Bound states of a waveguide junction with three leads

· · · ← A → · · ·
· · · · B · · · ·
· · · C D E F G H
· I J K · L · M ·
· · N · · · · · ·
· O P · · · · · ·
Q R S · · · · · ·
· · ↓ · · · · · ·

A to S are unit squares. Each arrow continues its row or column to infinity. With hard walls, bound the eigenvalues λₙ of −∇² below the continuum.

Bounds are rounded outwards (lower ones down, upper ones up). Gaps and binding energies come from the printed numbers.

The leads are 1 wide, so the continuum's edge is π² = 9.869604. Cutting off the leads and separating these pieces, with Neumann conditions on all sides that aren't entirely wall, can only lower any level that lies below the edge:

piece | size | hard on | levels/π²
ABD | 1×3 | bottom, top | 0 + (1/3)² = 1/9; 0 + (2/3)² = 4/9; too high: 0 + 1 = 1
CK, EL, GM, OR | 1×2 | bottom, top | 0 + (1/2)² = 1/4; too high: 0 + 1 = 1
F | 1×1 | bottom, top | too high: 0 + 1 = 1
H | 1×1 | right, bottom, top | too high: (1/2)² + 1 = 5/4
I, Q | 1×1 | left, bottom, top | too high: (1/2)² + 1 = 5/4
J | 1×1 | top | 0 + (1/2)² = 1/4; too high: 1 + (1/2)² = 5/4
N | 1×1 | left, right | too high: 1 + 0 = 1
PS | 1×2 | right | (1/2)² + 0 = 1/4; (1/2)² + (1/2)² = 1/2; too high: (1/2)² + 1 = 5/4

With nine values below 1, at most nine levels lie there. Hard walls around OPRS (2×2, with 1/2) prove at least one.

Cut each lead off. A hard wall at the cut raises the levels. A Robin wall with the coefficient κ = √(t − ε), where t is that lead's threshold, can only lower any level that lies below the energy ε. With ε at the edge, finite elements (Lehmann–Goerisch from below, Ritz from above) bracket the count:

lead kept, in widths | Robin levels ≥ | hard levels ≤ | count | time
0 | 4.087, 6.117, 7.121, 7.658, 8.112, 8.882, 9.145, 9.715, 10.73 | 4.502, 7.052, 7.663, 8.107, 8.994, 9.527, 10.55 | 6 to 8 | 0.7 s
1/2 | 4.300, 6.989, 7.591, 7.719, 8.124, 8.985, 9.307, 9.741, 10.71 | 4.334, 7.028, 7.655, 8.089, 8.581, 9.064, 9.499, 10.46 | 7 to 8 | 0.7 s
3/2 | 4.316, 7.012, 7.645, 7.952, 8.158, 9.003, 9.381, 9.767, 10.44 | 4.317, 7.015, 7.648, 7.989, 8.178, 9.013, 9.431, 9.966 | 7 to 8 | 0.8 s

Putting ε at each level gives the lower bounds below, and trial tails that decay at the rate κ give the upper ones. Binding is the edge minus the upper bound.

n | κ | lower | upper | binding/edge | gap/binding
1 | 2.356 | 4.31668 | 4.31671 | 56.3% | 0.00054%
2 | 1.689 | 7.01339 | 7.01358 | 28.9% | 0.0067%
3 | 1.49 | 7.64664 | 7.64692 | 22.5% | 0.013%
4 | 1.377 | 7.97065 | 7.97101 | 19.2% | 0.019%
5 | 1.304 | 8.16663 | 8.16713 | 17.2% | 0.029%
6 | 0.9278 | 9.00835 | 9.00846 | 8.73% | 0.013%
7 | 0.6809 | 9.40572 | 9.40582 | 4.70% | 0.022%
8 | 0.249 | 9.80721 | 9.80754 | 0.63% | 0.53%

So exactly eight levels lie below the edge, and the hard walls miss one. The maps give the trial probabilities in percent (uncertified), with the sign of ψ, or ± where both signs matter.

n = 1, with 1% in the leads:
 ·  ·  ·  · <1  ·  ·  ·  ·
 ·  ·  ·  · <1  ·  ·  ·  ·
 ·  ·  · <1 <1 <1 <1 <1 <1
 · <1 <1 <1  · <1  · <1  ·
 ·  ·  1  ·  ·  ·  ·  ·  ·
 · 22 24  ·  ·  ·  ·  ·  ·
 1 26 25  ·  ·  ·  ·  ·  ·

n = 2, with 1% in the leads:
  ·   ·   ·   ·  +3   ·   ·   ·   ·
  ·   ·   ·   ·  +9   ·   ·   ·   ·
  ·   ·   · +12 +35 +22  +2  +1  <1
  ·  <1  +5  +6   ·  +3   ·  <1   ·
  ·   ·  +1   ·   ·   ·   ·   ·   ·
  ·  <1  <1   ·   ·   ·   ·   ·   ·
 <1  <1  <1   ·   ·   ·   ·   ·   ·

n = 3, with 1% in the leads:
  ·   ·   ·   ·  −2   ·   ·   ·   ·
  ·   ·   ·   ·  −1   ·   ·   ·   ·
  ·   ·   ·  +3  −3  −8  −2  −2  <1
  ·  +5 +43 +17   ·  −1   ·  <1   ·
  ·   · +11   ·   ·   ·   ·   ·   ·
  ·  <1  +1   ·   ·   ·   ·   ·   ·
 <1  <1  <1   ·   ·   ·   ·   ·   ·

n = 4, with 15% in the leads:
  ·   ·   ·   · +38   ·   ·   ·   ·
  ·   ·   ·   · +10   ·   ·   ·   ·
  ·   ·   ·  <1  <1  −6  −6 −18  −2
  ·  <1  <1  <1   ·  −1   ·  −4   ·
  ·   ·  <1   ·   ·   ·   ·   ·   ·
  ·  <1  <1   ·   ·   ·   ·   ·   ·
 <1  <1  <1   ·   ·   ·   ·   ·   ·

n = 5, with 7% in the leads:
  ·   ·   ·   · +16   ·   ·   ·   ·
  ·   ·   ·   ·  ±3   ·   ·   ·   ·
  ·   ·   ·  −1  −5  −2  +6 +42  +6
  ·  <1  +2  <1   ·  <1   ·  +9   ·
  ·   ·  +1   ·   ·   ·   ·   ·   ·
  ·  <1  <1   ·   ·   ·   ·   ·   ·
 <1  <1  <1   ·   ·   ·   ·   ·   ·

n = 6, with 2% in the leads:
  ·   ·   ·   ·  +1   ·   ·   ·   ·
  ·   ·   ·   ·  −1   ·   ·   ·   ·
  ·   ·   · −18  −9 +22  +4  −4  −1
  ·  +1  +5  −5   ·  +6   ·  −1   ·
  ·   ·  +7   ·   ·   ·   ·   ·   ·
  ·  ±1  +6   ·   ·   ·   ·   ·   ·
 −1  −3  −2   ·   ·   ·   ·   ·   ·

n = 7, with 10% in the leads:
  ·   ·   ·   ·  <1   ·   ·   ·   ·
  ·   ·   ·   ·  +1   ·   ·   ·   ·
  ·   ·   ·  +2  +4  −4  −1  +1  <1
  ·  −1  −5  −1   ·  −1   ·  <1   ·
  ·   ·  +5   ·   ·   ·   ·   ·   ·
  ·  +6 +29   ·   ·   ·   ·   ·   ·
 −3 −15 −11   ·   ·   ·   ·   ·   ·

n = 8, with 44% in the leads:
  ·   ·   ·   ·  <1   ·   ·   ·   ·
  ·   ·   ·   ·  <1   ·   ·   ·   ·
  ·   ·   ·  <1  <1  <1  <1  <1  <1
  ·  <1  <1  <1   ·  <1   ·  <1   ·
  ·   ·  −1   ·   ·   ·   ·   ·   ·
  ·  +8  −4   ·   ·   ·   ·   ·   ·
 +6 +19 −18   ·   ·   ·   ·   ·   ·